A particle in a convex hexagon

The vertices are A(0, 0), B(8, 3), C(9, 6), D(9, 8), E(3, 9) and F(2, 8). Bound the lowest eigenvalue λ of the continuum −∇² with hard walls.

Bounds are rounded outwards (lower ones down, upper ones up), and mean energies are rounded up. Gaps and errors come from the printed bounds.

Each side has a linear function d that vanishes on it, and a point's distance from it is d/|∇d|.

side | function | length | value at (5, 5) | length/distance
AB | d₁ = 8y − 3x | √73 | 25 | 73/25
BC | d₂ = y + 21 − 3x | √10 | 11 | 10/11
CD | d₃ = 9 − x | 2 | 4 | 1/2
DE | d₄ = 57 − x − 6y | √37 | 22 | 37/22
EF | d₅ = x + 6 − y | √2 | 6 | 1/3
FA | d₆ = 4x − y | 2√17 | 15 | 34/15

The area is S = 51, the perimeter P = 29.4495, and the last column adds up to Q = 8.6109. As 25d₁ + 29d₄ + 26d₆ = 1653, the inradius is R ≤ 1653/(25√73 + 29√37 + 26√17) ≤ 3.325. With j = 2.4048255… the first zero of J₀, the classical inequalities for convex regions give:

name | inequality | bound
Hersch | λ ≥ (π/2R)² | 0.2231
Makai | λ ≥ (πP/4S)² | 0.2056
Faber–Krahn | λ ≥ πj²/S | 0.3562
Pólya–Szegő | λ ≤ j²Q/2S | 0.4883
Pólya | λ ≤ (πP/2S)² | 0.8228

Next, |∇ψ|² = (∂yψ)² + (∂xψ)². The longest chords in these directions are (63/8)×(0, 1) (between E and (3, 9/8)) and (15/2)×(1, 0) (between C and (3/2, 6)). On a chord t×v, the squared derivative along v costs at least π²/t², so λ ≥ π²(64/3969 + 4/225) ≥ 0.3346.

Barta's bound is the infimum of −∇²φ/φ for a positive φ. With φ = d₁^0.9 d₂^0.1 d₃^0.8 d₄^0.9 d₆ that ratio is

6.57/d₁² + 0.9/d₂² + 0.16/d₃² + 3.33/d₄² − 3.06/(d₁d₂) − 4.32/(d₁d₃) + 72.9/(d₁d₄) + 36/(d₁d₆) − 0.48/(d₂d₃) + 0.54/(d₂d₄) + 2.6/(d₂d₆) − 1.44/(d₃d₄) + 6.4/(d₃d₆) − 3.6/(d₄d₆).

Exact Bernstein coefficients on 12 triangles show it to be at least 0.288. At (5.5, 5.5), where d = (27.5, 10, 3.5, 18.5, 6, 16.5), it is 0.2889. This bound is below Faber–Krahn's.

Crouzeix–Raviart elements prove λ₂ ≥ 0.884, so Temple's bound is mean − variance/(0.884 − mean). The trial states are d₁d₂d₃d₄d₅d₆ times a polynomial. The mean energy and variance below belong to the polynomial that is best for Temple, and Rayleigh's upper bound has its own.

degree | terms | mean | variance | Temple | Rayleigh | gap/Rayleigh | time
0 | 1 | 0.5584 | 0.229 | no bound | 0.5584 | – | 6 ms
1 | 3 | 0.44334 | 0.05744 | 0.3129 | 0.4353 | 28% | 7 ms
2 | 6 | 0.4791 | 0.0590 | 0.3333 | 0.4222 | 21% | 10 ms
4 | 15 | 0.5363 | 0.05693 | 0.3725 | 0.4126 | 9.7% | 20 ms
6 | 28 | 0.5337 | 0.05294 | 0.3825 | 0.4103 | 6.8% | 20 ms
8 | 45 | 0.5238 | 0.0490 | 0.3877 | 0.40958 | 5.3% | 60 ms

Lehmann–Goerisch with 941 quintic finite-element functions gives 0.4090520 ≤ λ ≤ 0.4090526. Measured from the latter, Temple's error at degree 8 is about 40 times Rayleigh's. At C, with 161.6°, ψ grows as r^1.11, but these polynomials as r².